Charge transfer with five strictly correlated electrons on 9 sites of a triangular lattice

A finite lattice model has five electrons, at most one per site. Along two unit vectors at 60°, the sites are A (1,0), B (2,0), C (0,1), D (1,1), E (2,1), F (3,1), G (0,2), H (1,2), J (2,2):

   A B
  C D E F
   G H J

The Coulomb pair energy 36/r is rounded to w = 36, 21, 18, 14, 12 at squared distances r² = 1, 3, 4, 7, 9. For 0 ≤ x ≤ 0.7 the mean occupations are ρ = A 0.4, B 0.3 + x, C 1 − x, D 0.5, E 0.5, F 0.3 + x, G 0.5, H 0.5, J 1 − x. A plan is a mixture of configurations (lists of occupied sites) with these means, and V(x) is the least mean repulsion of any plan.

The pair energies are
   B  C  D  E  F  G  H  J
A 36 36 36 21 14 21 18 14
B    21 36 36 21 18 21 18
C       36 18 12 36 21 14
D          36 18 36 36 21
E             36 21 36 36
F                14 21 36
G                   36 18
H                      36

Lower bounds. For a potential u on the sites, let c be the least of repulsion minus summed u over the 126 configurations. Averaging over a plan gives V(x) ≥ c + Σ u_i ρ_i(x), a line of slope u_B + u_F − u_C − u_J. Each u below is optimal at the stated x, and a configuration that attains c is in brackets.
1. At x = 0, u = (8, 9, 16, 39, 30, 0, 12, 27, 17) has c = 233 − 81 = 152 (ACEFH) and Σuρ = 92.9 − 24x, so V ≥ 244.9 − 24x.
2. At x = 0.7, u = (14, 25, 0, 40, 40, 11, 3, 22, 12) has c = 257 − 112 = 145 (ABDFH) and Σuρ = 80.9 + 24x, so V ≥ 225.9 + 24x.
3. Lines 1 and 2 cross at x ≈ 0.40, where u = (5, 13, 2, 34, 32, 0, 7, 24, 12) has c = 239 − 69 = 170 (ABEGJ) and Σuρ = 68.4 − x, so V ≥ 238.4 − x.
4. Lines 1 and 3 cross at x ≈ 0.28, where u = (6, 9, 12, 39, 32, 0, 17, 34, 17) has c = 233 − 84 = 149 (ACEFH) and Σuρ = 95.1 − 20x, so V ≥ 244.1 − 20x.
5. Lines 2 and 3 cross at x = 0.5, where u = (13, 23, 0, 39, 39, 10, 3, 22, 12) has c = 239 − 90 = 149 (ABEGJ) and Σuρ = 78.6 + 21x, so V ≥ 227.6 + 21x.
6. Lines 3 and 5 cross at x ≈ 0.49, where u = (3, 13, 0, 34, 34, 0, 5, 24, 12) has c = 239 − 67 = 172 (ABEGJ) and Σuρ = 65.6 + x, so V ≥ 237.6 + x.

Upper bounds. At both ends, and wherever the highest line changes, a plan attains it:
x = 0: 0.4 ACEGJ + 0.3 CDFHJ + 0.2 BCDHJ + 0.1 BCEGJ costs 0.4·235 + 0.3·251 + 0.2·260 + 0.1·236 = 244.9.
Lines 1 and 4, x = 0.8/4 = 0.2: 0.3 BCEGJ + 0.2 ACEFH + 0.2 ADFGJ + 0.2 BCDHJ + 0.1 CDFHJ costs 0.3·236 + 0.2·233 + 0.2·228 + 0.2·260 + 0.1·251 = 240.1.
Lines 4 and 3, x = 5.7/19 = 0.3: 0.2 ADEGJ + 0.2 BCDFH + 0.2 BCEGJ + 0.2 BCFHJ + 0.1 ACEFH + 0.1 ADFGJ costs 0.2·260 + 0.2·243 + 0.2·236 + 0.2·221 + 0.1·233 + 0.1·228 = 238.1.
Lines 3 and 6, x = 0.8/2 = 0.4: 0.2 ACEFH + 0.2 BCDFH + 0.2 BDFGJ + 0.1 ABEGJ + 0.1 ADEGJ + 0.1 BCEGJ + 0.1 BCFHJ costs 0.2·233 + 0.2·243 + 0.2·236 + 0.1·239 + 0.1·260 + 0.1·236 + 0.1·221 = 238.
Lines 6 and 5, x = 10/20 = 0.5: 0.3 BDFGJ + 0.2 ABEGJ + 0.2 ACEFH + 0.2 BCDFH + 0.1 BCEFH costs 0.3·236 + 0.2·239 + 0.2·233 + 0.2·243 + 0.1·243 = 238.1.
Lines 5 and 2, x = 1.7/3 = 17/30: 7/30 BCEFH + 0.2 BCDFH + 1/6 BDFGJ + 2/15 ABEGJ + 2/15 ABFGJ + 1/15 ADEFG + 1/15 ADEFH costs (7/30)·243 + 0.2·243 + (1/6)·236 + (2/15)·239 + (2/15)·210 + (1/15)·253 + (1/15)·272 = 239.5.
x = 0.7: 0.3 BCEFH + 0.3 BDFGJ + 0.2 ABDFH + 0.2 ABEFG costs 0.3·243 + 0.3·236 + 0.2·257 + 0.2·238 = 242.7.
Mixing neighbouring plans attains it in between, so V is exact throughout. Its greatest sag below its end-to-end chord is 5.86, and relative to that the largest gap was 44% with 2 lines, 5.6% with 3, 3.4% with 4 and 3.1% with 5.

At a kink two potentials are optimal, so their difference stops a combination of counts n from fluctuating:
x | slope | in every optimal plan
0.2 | −24 → −20 | 7n(H) + 5n(G) + 2n(E) − 2n(A) − 4n(C) = 3
0.3 | −20 → −1 | 14n(B) + 10n(EF) + 9n(A) + 5n(DJ) = 29, and also n(AB) = 1
0.4 | −1 → 1 | n(E) − n(ACG) = −1
0.5 | 1 → 21 | 12n(GH) + 10n(CJ) + 5n(DE) = 27, and also n(CG) = 1
17/30 | 21 → 24 | 2n(B) + n(ADEF) = 4
For any bias b between 1 and 21, V(x) − bx is least at x = 0.5.